He⁺ in a hard sphere with a magnetic field

In atomic units and without spin, H = ½(p + A)² − 2/r, with A = (−y, x, 0), in the continuum ball r < 2, with ψ = 0 at its wall. Enclose E, the lowest level with L_z = 0 and odd parity in z. Levels are counted within that sector.

Bounds are rounded outwards (lower ones and floors down, upper ones up). Gaps come from the printed numbers.

Split off U = 0.5(x² + y²), which is at least 0 in the ball. The rest, including L_z, separates, and local energies bound its first levels:
level | orbital | at least
1 | 2p | 0.574
2 | 4f | 4.572
3 | 3p | 5.046

Try f = r(2 − r)Y(1, 0), where Y(ℓ, m) are normalized spherical harmonics with Condon–Shortley signs.
  (x² + y²)Y(1, 0) = r²[(2/5)Y(1, 0) − (2√21/35)Y(3, 0)], and ⟨r²⟩ = 5/3.
With ⟨½p²⟩ = 21/8 and ⟨1/r⟩ = 7/8, E ≤ 2.625 − 1.75 + 1/3 ≤ 1.209, and the variance is 3.234. Temple's bound E ≥ ⟨H⟩ − variance/(ρ − ⟨H⟩) needs a floor ρ under level 2 but above ⟨H⟩, and 4.572 is one.

With ρ = 4.572 as the floor for level 2, the single function f gives about 1.2083 − 3.234/3.364, so E ≥ 0.24. Four orthogonal functions, each normalized, do better:
function | row of H | row of H² | coefficient
r(2 − r)Y(1, 0) | 1.2083, 1.4136, −0.2412, 0 | 4.6939, 17.1268, −2.0715, −1.2347 | 100
r(2 − r)(r − 5/4)Y(1, 0) | 1.4136, 6.2414, −0.1868, −0.1795 | 17.1268, 77.7038, −3.5511, −5.6374 | −20
r³(2 − r)Y(3, 0) | −0.2412, −0.1868, 6.0641, 3.2903 | −2.0715, −3.5511, 62.8725, 133.6193 | 7
r³(2 − r)(r − 3/2)Y(3, 0) | 0, −0.1795, 3.2903, 15.6556 | −1.2347, −5.6374, 133.6193, 511.7001 | −2
That mixture has ⟨H⟩ ≈ 8893.0589/10453 ≈ 0.8508, ⟨H²⟩ ≈ 9036.6285/10453 ≈ 0.8645 and variance 0.141, so 0.812 ≤ E ≤ 0.851.

Lehmann's lower bound is Temple's for the best mixture. Here it and Ritz's upper bound use polynomials in r, x, y and z that vanish at the wall, and Δ ≈ 4.13 is the distance to level 2.
degree | functions | Lehmann from 4.572 | Ritz | gap/Δ | seconds, given the matrices
2 | 1 | 0.24 | 1.21 | 0.23 | 0.004
3 | 2 | 0.810 | 0.839 | 0.0070 | 0.004
4 | 4 | 0.8190 | 0.8226 | 8.7e-4 | 0.004
5 | 6 | 0.82031 | 0.82057 | 6.3e-5 | 0.004
6 | 9 | 0.820496 | 0.820529 | 8.0e-6 | 0.004
8 | 16 | 0.820522616 | 0.820522671 | 1.3e-8 | 0.004

The best function has ⟨x² + y²⟩ ≈ 0.469 (f has 0.667), and its largest weights are 0.9979 on Y(1, 0), 0.0020 on Y(3, 0) and 1.5e-6 on Y(5, 0) (uncertified).

Scaling the applied field:
factor | steps in s | level 2's floor before | after | lower | upper
0.1 | 0 | 4.572 | 4.572 | 0.57670 | 0.57671
0.3 | 0 | 4.572 | 4.572 | 0.59734 | 0.59735
0.7 | 0 | 4.572 | 4.572 | 0.69798 | 0.69799
1 | 0 | 4.572 | 4.572 | 0.82052 | 0.82053
1.3 | 1 | 4.572 | 4.979 | 0.97716 | 0.97717